Quantum free energy of scalar vibrations on a three-dimensional net with coordination 3, 4 and 5 at T = 1/8

The infinite net has sites A to E in each cell (r₁,r₂,r₃). The bonds are A–B, A–B(−1,0,0), A–C, A–C(−1,0,0), A–E(0,1,−1), B–C(0,−1,0), B–C(−1,−1,0), B–D, C–D, D–E, D–E(1,0,0) and their translates, where a bare letter means cell 0. Each site has one displacement u, with mass 1 on A, B, C, E and 2 on D. Bonds have energy ½κ(u − u′)², with κ = 1 on every bond. With ħ and Boltzmann's constant 1, bound W, the excess of the quantum over the classical free energy per mode.

Bounds are rounded outwards (lower ones down, upper ones up), and the gaps between them come from the printed numbers.

W is the mean of g = T ln(sinh y/y), y = 4√x, over the eigenvalues x = ω² of D, the matrix of force constants with each row divided by the mass of its site. As a sum of T ln(1 + x/ν²) over Matsubara frequencies ν, g(x) has derivatives of alternating sign. The absolute entries of D map the site weights (2, 2, 2, 1, 1) to (19, 19, 19, 5, 7), at most 19/2 times as much, so x ≤ 19/2.

Site A has five springs to mass 1, so Dᵢᵢ = 5 and (D²)ᵢᵢ = 5² + 5×1 = 30.
Each of the two sites B and C has one spring to mass 2 and four springs to mass 1, so Dᵢᵢ = 5 and (D²)ᵢᵢ = 5² + 1/2 + 4×1 = 59/2.
Site D has four springs to mass 1, so Dᵢᵢ = 2 and (D²)ᵢᵢ = 2² + 4×1/2 = 6.
Site E has two springs to mass 2 and one spring to mass 1, so Dᵢᵢ = 3 and (D²)ᵢᵢ = 3² + 2×1/2 + 1 = 11.

For k = 0, 1, …, the moments mₖ = ⟨xᵏ⟩ begin 1, 4, 106/5, 130, 4363/5, 12463/2, 465281/10, 359020. The means of (19/2 − x)xᵏ begin 11/2, 84/5, 357/5, 1812/5, 10291/5, 253423/20.

A Gauss, Radau or Lobatto rule replaces the spectrum by a few weighted nodes with the same moments up to order K, fixing none, one or both ends of x's range as nodes. The others are the roots of a polynomial that is orthogonal under the weight which vanishes at those ends. The rule integrates a Hermite interpolant of g, whose remainder has one sign, so rules with a node at 0 give lower bounds and the others upper bounds.
K = 1: Lobatto gives (11/19) g(0) + (8/19) g(19/2), so W ≥ 0.480.
   Gauss gives g(4), so W ≤ 0.654.
K = 2: Radau gives (13/53) g(0) + (40/53) g(53/10), so W ≥ 0.593.
   Radau gives (605/709) g(168/55) + (104/709) g(19/2) ≈ 0.4643 + 0.1673, so W ≤ 0.632.
K = 3: Lobatto gives (263/1615) g(0) + (64/85) g(17/4) + (8/95) g(19/2) ≈ 0 + 0.512 + 0.096, so W ≥ 0.608.
   Gauss, from the roots of 65x² − 565x + 882, gives 0.5750 g(2.040) + 0.4250 g(6.653) ≈ 0.236 + 0.387, so W ≤ 0.623.
K = 4: Radau, from the roots of 98x² − 1020x + 2221, gives 0.09842 g(0) + 0.61535 g(3.1019) + 0.286227 g(7.30627) ≈ 0 + 0.33840 + 0.27686, so W ≥ 0.6152.
   Radau, from the roots of 1841x² − 13228x + 16506, gives 0.4429 g(1.607) + 0.5111 g(5.578) + 0.04603 g(19/2) ≈ 0.1525 + 0.4158 + 0.0525, so W ≤ 0.6208.
K = 5: Lobatto, from the roots of 8253x² − 72520x + 130181, gives 0.07029 g(0) + 0.514718573 g(2.51484785) + 0.38320875 g(6.2722599) + 0.03178697 g(19/2) ≈ 0 + 0.24466877 + 0.33627920 + 0.03625201, so W ≥ 0.6171.
   Gauss, from the roots of 19674x³ − 266885x² + 985798x − 842850, gives 0.3195 g(1.224) + 0.50848 g(4.4167) + 0.17201 g(7.9247) ≈ 0.08965 + 0.35493 + 0.17515, so W ≤ 0.6198.
K = 6: Radau, from the roots of 1685700x³ − 25500312x² + 111871280x − 131893099, gives 0.044533 g(0) + 0.38985 g(1.895) + 0.43539 g(5.040) + 0.13023 g(8.193) ≈ 0 + 0.1514 + 0.3315 + 0.1354, so W ≥ 0.6183.
   Radau, from the roots of 10430844x³ − 125009517x² + 404179544x − 299031762, gives 0.2641 g(1.052) + 0.47512 g(3.8432) + 0.24127 g(7.0892) + 0.01955 g(19/2) ≈ 0.06595 + 0.30224 + 0.22895 + 0.02230, so W ≤ 0.6195.

Gaps are relative to the last row's midpoint, W ≈ 0.619, and some odd K are skipped.
K | W ≥ | W ≤ | gap/W
6 | 0.6183 | 0.6195 | 0.19%
7 | 0.61869 | 0.61924 | 0.089%
8 | 0.61891 | 0.61918 | 0.044%
10 | 0.619045 | 0.619111 | 0.011%
12 | 0.619074 | 0.619093 | 0.0031%
14 | 0.6190821 | 0.6190876 | 0.00089%
16 | 0.6190844 | 0.6190861 | 0.00027%
These rules and 16 exact moments took 0.2 s. The Wigner–Kirkwood series begins 4/3 − 848/225 + 13312/567 − 4467712/23625 ≈ −168.1, with growing terms. Over a range of T, K = 8 gives:
T | W ≥ | W ≤
1/2 | 0.289957 | 0.289958
1/4 | 0.458508 | 0.458517
1/8 | 0.61891 | 0.61918
1/16 | 0.7410 | 0.7422
1/32 | 0.8233 | 0.8253

Doubling the mass of every E changes the moments to 1, 37/10, 389/20, 4819/40, 65381/80, …, and K = 16 then gives 0.5789969 ≤ W′ ≤ 0.5789989. The reduced isotopic partition-function ratio r per E has ln r = 5(W − W′)/T, so 1.60342 ≤ ln r ≤ 1.60357, where Bigeleisen and Mayer's first-order formula gives 4.00.